Lower bounds from smaller clusters, for charges (+3, −1, −1, −1, −1) of masses (5, 5, 5, 1, 1)

Five point charges move in continuous three-dimensional space, with H = Σ pᵢ²/2mᵢ + Σᵢ<ⱼ qᵢqⱼ/rᵢⱼ and ħ = 1. Particles 1 to 5 have charges +3, −1, −1, −1, −1 and masses 5, 5, 5, 1, 1. E is the bottom of the spectrum, at zero total momentum, with identical particles symmetric in space. Labels such as 12 name groups of particles. Bound E by splitting H.

Bounds are rounded outwards (lower ones down, upper ones up). Gaps, and percentages of them, come from the printed numbers.

If H is split into pieces, E is at least the sum of their ground energies. An attraction −g/r with kinetic energy νk²/2, where the momentum k is conjugate to the separation, has the ground energy −g²/(2ν). An isolated pair has ν = 1/mᵢ + 1/mⱼ:
attracting pairs | g | ν | energy alone
12, 13 | 3 | 0.4 | −11.25
14, 15 | 3 | 1.2 | −3.75

Drop the repulsions (23, 24, 25, 34, 35, 45) and divide each particle's kinetic energy equally among its attractions. Rounded down, the pairs get ν₁₂ = ν₁₃ = 0.25; ν₁₄ = ν₁₅ = 1.05, so E ≥ −½[2 × 9/0.25 + 2 × 9/1.05] ≥ −44.572. Better, particle 1 gives 0.5 to 12 and 0.5 to 13. Then ν₁₂ = ν₁₃ = 0.3; ν₁₄ = ν₁₅ = 1, and E ≥ −½[2 × 9/0.3 + 2 × 9/1] = −39.000.

At zero total momentum p₁ can be eliminated, and any combination Σcₙpₙ with cⱼ − cᵢ = 1 (and c₁ = 0) is conjugate to the separation of i and j. A semidefinite program picks
k₁₂ = p₂ + 0.266p₃ + 0.334p₄ + 0.334p₅, ν₁₂ = 0.37
k₁₃ = 0.266p₂ + p₃ + 0.334p₄ + 0.334p₅, ν₁₃ = 0.37
k₁₄ = 0.037p₂ + 0.037p₃ + p₄ + 0.053p₅, ν₁₄ = 1.113
k₁₅ = 0.037p₂ + 0.037p₃ + 0.053p₄ + p₅, ν₁₅ = 1.113
To three decimals, Σνk² is 0.399p₂² + 0.399p₃² + 1.199p₄² + 1.199p₅² + 0.4p₂·p₃ + 0.4p₂·p₄ + 0.4p₂·p₅ + 0.4p₃·p₄ + 0.4p₃·p₅ + 0.401p₄·p₅, and twice the kinetic energy is 0.4p₂² + 0.4p₃² + 1.2p₄² + 1.2p₅² + 0.4p₂·p₃ + 0.4p₂·p₄ + 0.4p₂·p₅ + 0.4p₃·p₄ + 0.4p₃·p₅ + 0.4p₄·p₅. Unrounded, the latter minus the former is positive semidefinite. So E ≥ −½[2 × 9/0.37 + 2 × 9/1.113] ≥ −32.411.

A triple can also keep part of a repulsion. Each takes a positive part of the kinetic form, which fixes its three ν (rounded here, with their shares of the isolated values; the rest of each is spent in triples that lack that pair). Its energy is at least inf (hφ)/φ for its Hamiltonian h and any φ > 0 (Barta). Here log φ is a polynomial of 255 terms in compactified distances, and Bernstein expansions verify the infimum. With optimized shares:
123: potential −1.77/r₁₂ − 1.77/r₁₃ + 1/r₂₃, with ν₁₂ = 0.2231 (56%), ν₁₃ = 0.2231 (56%), ν₂₃ = 0.1603 (40%). Its pair 12 alone would have −7.021, and the triple is above −10.0679.
124 (and likewise 125, 134, 135): potential −0.615/r₁₂ − 1.035/r₁₄ + 1/r₂₄, with ν₁₂ = 0.08605 (22%), ν₁₄ = 0.24320 (20%), ν₂₄ = 0.15398 (13%). Its pair 14 alone would have −2.202, and the triple is above −2.2174.
145: potential −0.93/r₁₄ − 0.93/r₁₅ + 1/r₄₅, with ν₁₄ = 0.6770 (56%), ν₁₅ = 0.6770 (56%), ν₄₅ = 1.1255 (56%). Its pair 14 alone would have −0.6388, and the triple is above −0.6493.
So E ≥ −10.0679 − 4 × 2.2174 − 0.6493 ≥ −19.587.

From above, 300 correlated Gaussians give E ≤ −19.213, in ball arithmetic. Relative to that energy:
pieces | E ≥ | gap | seconds
pairs, equal shares | −44.572 | 132% | –
pairs, tuned shares | −39.000 | 103% | –
pairs, mixed momenta | −32.411 | 69% | 0.02
triples | −19.587 | 1.9% | 66
Thus −19.587 ≤ E ≤ −19.213, from the row for triples. Triples close 97% of the gap that pairs leave.

The rest is uncertified. The triples' own trial energies add up to −19.495, so up to about 25% of their gap comes from bounding them, and the rest from the splitting. With the repulsions dropped, the best triples would give about −32.1. In the Gaussian state the repulsion is 4.52 (23), 2.75 (24, 25, 34, 35) and 0.313 (45), or 57% of the pairs' gap of 13.198. Each triple's mean in that state exceeds its bound. The last column is the loss, relative to |E|, of the best splitting without that triple and its copies.
triple | mean | excess, over all copies | loss without it
123 | −9.9836 | 0.0843 | 27%
124 (×4) | −2.1567 | 0.2428 | 30%
145 | −0.6034 | 0.0459 | 2.0%

The relaxations' optimal ⟨1/r⟩, beside the Gaussian state's:
pairs | coupling | pairs' optimum | triples' optimum | Gaussians
12, 13 | −3 | 8.11 | 6.9 | 6.96
14, 15 | −3 | 2.70 | 0.69 | 0.709
23 | +1 | dropped | 4.3 | 4.52
24, 25, 34, 35 | +1 | dropped | 0.54 | 0.687
45 | +1 | dropped | under 0.03 | 0.313